One electron on the bare nuclei of C₆H₇N (SMILES Cc1ccccn1)

The 14 nuclei of C₆H₇N are fixed by this idealized Z-matrix, in bohr and degrees:
C1
C2 C1 2.85
C3 C2 2.65 C1 120
C4 C3 2.65 C2 119 C1 180
C5 C4 2.65 C3 119 C2 0
C6 C5 2.6 C4 118 C3 0
N7 C6 2.55 C5 124 C4 0
H8 C1 2.05 C2 110 C3 −60
H9 C1 2.05 C2 110 C3 60
H10 C1 2.05 C2 111 C3 180
H11 C3 2.05 C2 121 C1 0
H12 C4 2.05 C3 120 C2 180
H13 C5 2.05 C4 121 C3 180
H14 C6 2.05 C5 121 C4 180
One nonrelativistic electron in ℝ³ has H = −½Δ − Σ Zᵢ/rᵢ in atomic units. We enclose the deepest levels of this ion, C₆H₇N⁴⁹⁺.

Bounds are rounded outwards (lower ones down, upper ones up). Percentages come from the printed numbers.

Near a nucleus Z, the other 13 attract by Φ + U₁ + U₂ + …, where the multipole Uₗ has the angular mean square (Mₗrˡ)²/(2l+1), so M₁ is the field. Its 1s level should be near e = −Z²/2 − Φ. Distances are shown rounded, but all sums use them unrounded.
C1: Φ = 6/2.85 + 6/4.76 + 6/7.19 + 6/8.07 + 6/6.99 + 7/4.64 + 3×1/2.05 + 1/5.18 + 1/8.84 + 1/10.1 + 1/8.53 ≈ 9.295, so e ≈ −27.295. The fields, 0.74 from C2, 0.32 from N7, 0.26 from C3, 0.24 from H8 and 9 more, combine to M₁ = 1.38; M₂ = 0.275 and M₃ = 0.208.
C2: Φ = 6/2.85 + 6/2.65 + 6/4.57 + 6/5.22 + 6/4.38 + 7/2.55 + 2×1/4.04 + 1/4.06 + 1/4.10 + 1/6.43 + 1/7.27 + 1/6.19 ≈ 12.382, so e ≈ −30.382. The fields, 1.1 from N7, 0.85 from C3, 0.74 from C1, 0.31 from C6 and 9 more, combine to M₁ = 0.856; M₂ = 0.620 and M₃ = 0.301.
C3: Φ = 6/4.76 + 2×6/2.65 + 6/4.57 + 6/5.16 + 7/4.54 + 2×1/5.32 + 1/6.47 + 1/2.05 + 1/4.08 + 1/6.44 + 1/7.20 ≈ 11.363, so e ≈ −29.363. The fields, 0.85 from C2, 0.85 from C4, 0.34 from N7, 0.29 from C5 and 9 more, combine to M₁ = 1.46; M₂ = 0.535 and M₃ = 0.238.
C4: Φ = 6/7.19 + 6/4.57 + 2×6/2.65 + 6/4.50 + 7/5.27 + 2×1/7.81 + 1/8.63 + 1/4.08 + 1/2.05 + 1/4.10 + 1/6.39 ≈ 10.843, so e ≈ −28.843. The fields, 0.85 from C3, 0.85 from C5, 0.30 from C6, 0.29 from C2 and 9 more, combine to M₁ = 1.55; M₂ = 0.504 and M₃ = 0.240.
C5: Φ = 6/8.07 + 6/5.22 + 6/4.57 + 6/2.65 + 6/2.6 + 7/4.55 + 3×1/8.99 + 1/6.43 + 1/4.10 + 1/2.05 + 1/4.06 ≈ 10.786, so e ≈ −28.786. The fields, 0.89 from C6, 0.85 from C4, 0.34 from N7, 0.29 from C3 and 9 more, combine to M₁ = 1.58; M₂ = 0.512 and M₃ = 0.248.
C6: Φ = 6/6.99 + 6/4.38 + 6/5.16 + 6/4.50 + 6/2.6 + 7/2.55 + 2×1/8.16 + 1/7.36 + 1/7.21 + 1/6.38 + 1/4.06 + 1/2.05 ≈ 11.188, so e ≈ −29.188. The fields, 1.1 from N7, 0.89 from C5, 0.31 from C2, 0.30 from C4 and 9 more, combine to M₁ = 1.61; M₂ = 0.587 and M₃ = 0.285.
N7: Φ = 6/4.64 + 2×6/2.55 + 6/4.54 + 6/5.27 + 6/4.55 + 2×1/5.98 + 1/4.81 + 1/6.40 + 1/7.32 + 1/6.39 + 1/3.89 ≈ 11.020, so e ≈ −35.520. The fields, 0.92 from C6, 0.92 from C2, 0.29 from C3, 0.29 from C5 and 9 more, combine to M₁ = 1.72; M₂ = 0.572 and M₃ = 0.242.

Cutting space into disjoint balls and their exterior, with Neumann conditions, lowers every level. For a nucleus alone in a ball of radius d, the slopes of hydrogen's regular s and p solutions at Zd give floors, in units of Z²: N (d = 0.8) has its first two levels above −0.503×49 and −0.181×49; C (d = 0.9) has its first two levels above −0.504×36 and −0.183×36; H (d = 0.6) has no level under −2.557. In C2's ball the others attract by at most Σ Z/(distance − 0.9) ≈ 6/1.95 + 6/1.75 + 6/3.67 + 6/4.32 + 6/3.48 + 7/1.65 + 2×1/3.14 + 1/3.16 + 1/3.20 + 1/5.53 + 1/6.37 + 1/5.29, which rounds up to 17.3. The exterior's potential is harmonic, so it is lowest on some ball's surface. For each ball, here are that attraction, the floors under its first two levels, and the floor under the potential on its surface.
ball | others | first | second | surface
C1 | 12.5 | −30.7 | −19.1 | −19.2
C2 | 17.3 | −35.5 | −23.9 | −24.0
C3, C6 | 15.6 | −33.8 | −22.2 | −22.3
C4 | 14.9 | −33.1 | −21.5 | −21.6
C5 | 14.8 | −33.0 | −21.4 | −21.5
N7 | 14.5 | −39.2 | −23.4 | −23.3
H11 (the worst H) | 13.2 | −15.8 | – | −14.9
So at most 7 levels lie under ρ = −24, set by C2's surface, and the ground energy is at least −39.2, against −1250 for the united atom.

With that count, Temple's lower bound lies about σ²/(−24 − e) under the energy of a trial function with variance σ². A plain 1s has σ² ≈ M₁²/Z² + 9M₂²/2Z⁴ + 45M₃²/Z⁶. The factor 1 + Σ Uₗ(1/(lZ²) + r/((l+1)Z)), over l ≤ L, cancels those multipoles and gains about 9M₁²/4Z⁴ + 15M₂²/2Z⁶ + 525M₃²/8Z⁸.
C1: σ² ≈ 1.38²/36 + 0.275²/288 + 0.208²/1037 ≈ 0.053, and with every remainder bounded it is at most 0.054, costing 0.054/3.30 = 0.016. Polarizing gains 0.0033 + 1.2×10⁻⁵ + 1.7×10⁻⁶, and leaves σ² ≤ 0.00065, 0.00018, 0.00012 for L = 1, 2, 3.
C2: σ² ≈ 0.856²/36 + 0.620²/288 + 0.301²/1037 ≈ 0.022, and with every remainder bounded it is at most 0.022, costing 0.022/6.38 = 0.0034. Polarizing gains 0.0013 + 6.2×10⁻⁵ + 3.5×10⁻⁶, and leaves σ² ≤ 0.0016, 0.00013, 2.7×10⁻⁵ for L = 1, 2, 3.
C3: σ² ≈ 1.46²/36 + 0.535²/288 + 0.238²/1037 ≈ 0.060, and with every remainder bounded it is at most 0.061, costing 0.061/5.36 = 0.011. Polarizing gains 0.0037 + 4.6×10⁻⁵ + 2.2×10⁻⁶, and leaves σ² ≤ 0.0014, 0.00020, 0.00013 for L = 1, 2, 3.
C4: σ² ≈ 1.55²/36 + 0.504²/288 + 0.240²/1037 ≈ 0.068, and with every remainder bounded it is at most 0.068, costing 0.068/4.84 = 0.014. Polarizing gains 0.0042 + 4.1×10⁻⁵ + 2.3×10⁻⁶, and leaves σ² ≤ 0.0013, 0.00023, 0.00016 for L = 1, 2, 3.
C5: σ² ≈ 1.58²/36 + 0.512²/288 + 0.248²/1037 ≈ 0.070, and with every remainder bounded it is at most 0.071, costing 0.071/4.79 = 0.015. Polarizing gains 0.0043 + 4.2×10⁻⁵ + 2.4×10⁻⁶, and leaves σ² ≤ 0.0014, 0.00025, 0.00017 for L = 1, 2, 3.
C6: σ² ≈ 1.61²/36 + 0.587²/288 + 0.285²/1037 ≈ 0.073, and with every remainder bounded it is at most 0.074, costing 0.074/5.19 = 0.014. Polarizing gains 0.0045 + 5.5×10⁻⁵ + 3.2×10⁻⁶, and leaves σ² ≤ 0.0017, 0.00030, 0.00019 for L = 1, 2, 3.
N7: σ² ≈ 1.72²/49 + 0.572²/534 + 0.242²/2614 ≈ 0.061, and with every remainder bounded it is at most 0.062, costing 0.062/11.5 = 0.0054. Polarizing gains 0.0028 + 2.1×10⁻⁵ + 6.7×10⁻⁷, and leaves σ² ≤ 0.00072, 9.2×10⁻⁵, 6.1×10⁻⁵ for L = 1, 2, 3.

Lehmann's method treats the 7 functions together: if (H−λ)(H−ρ) is negative on the span of m of them, m levels lie between λ and ρ. Terms between sites are bounded by Cauchy–Schwarz. This and Ritz's upper bounds take 1.0 s of interval arithmetic. The table has each level's enclosure without polarization, its widths before rounding as L grows, and the best enclosure.
level | near | L=0 | widths at L=1, 2, 3 | best | width/Φ
1 | N7 | [−35.5258, −35.5204] | 6×10⁻⁵, 7×10⁻⁶, 5×10⁻⁶ | [−35.523265, −35.523260] | 5×10⁻⁵%
2 | C2 | [−30.3853, −30.3818] | 0.0003, 2×10⁻⁵, 5×10⁻⁶ | [−30.383190, −30.383184] | 5×10⁻⁵%
3 | C3 | [−29.375, −29.363] | 0.0003, 4×10⁻⁵, 2×10⁻⁵ | [−29.36729, −29.36725] | 0.0004%
4 | C6 | [−29.203, −29.188] | 0.0003, 6×10⁻⁵, 4×10⁻⁵ | [−29.19281, −29.19277] | 0.0004%
5 | C4 | [−28.857, −28.842] | 0.0003, 6×10⁻⁵, 5×10⁻⁵ | [−28.84678, −28.84672] | 0.0006%
6 | C5 | [−28.801, −28.785] | 0.0003, 7×10⁻⁵, 5×10⁻⁵ | [−28.79005, −28.78999] | 0.0006%
7 | C1 | [−27.312, −27.294] | 0.0002, 5×10⁻⁵, 3×10⁻⁵ | [−27.29832, −27.29828] | 0.0004%

The C levels spread over at least 3.08, from C2 up to C1. To more digits C6's e is in [−29.1881906, −29.1881905], so level 4 lies between 0.00457 and 0.00462 below it. The balls' −39.2 was 10% too low.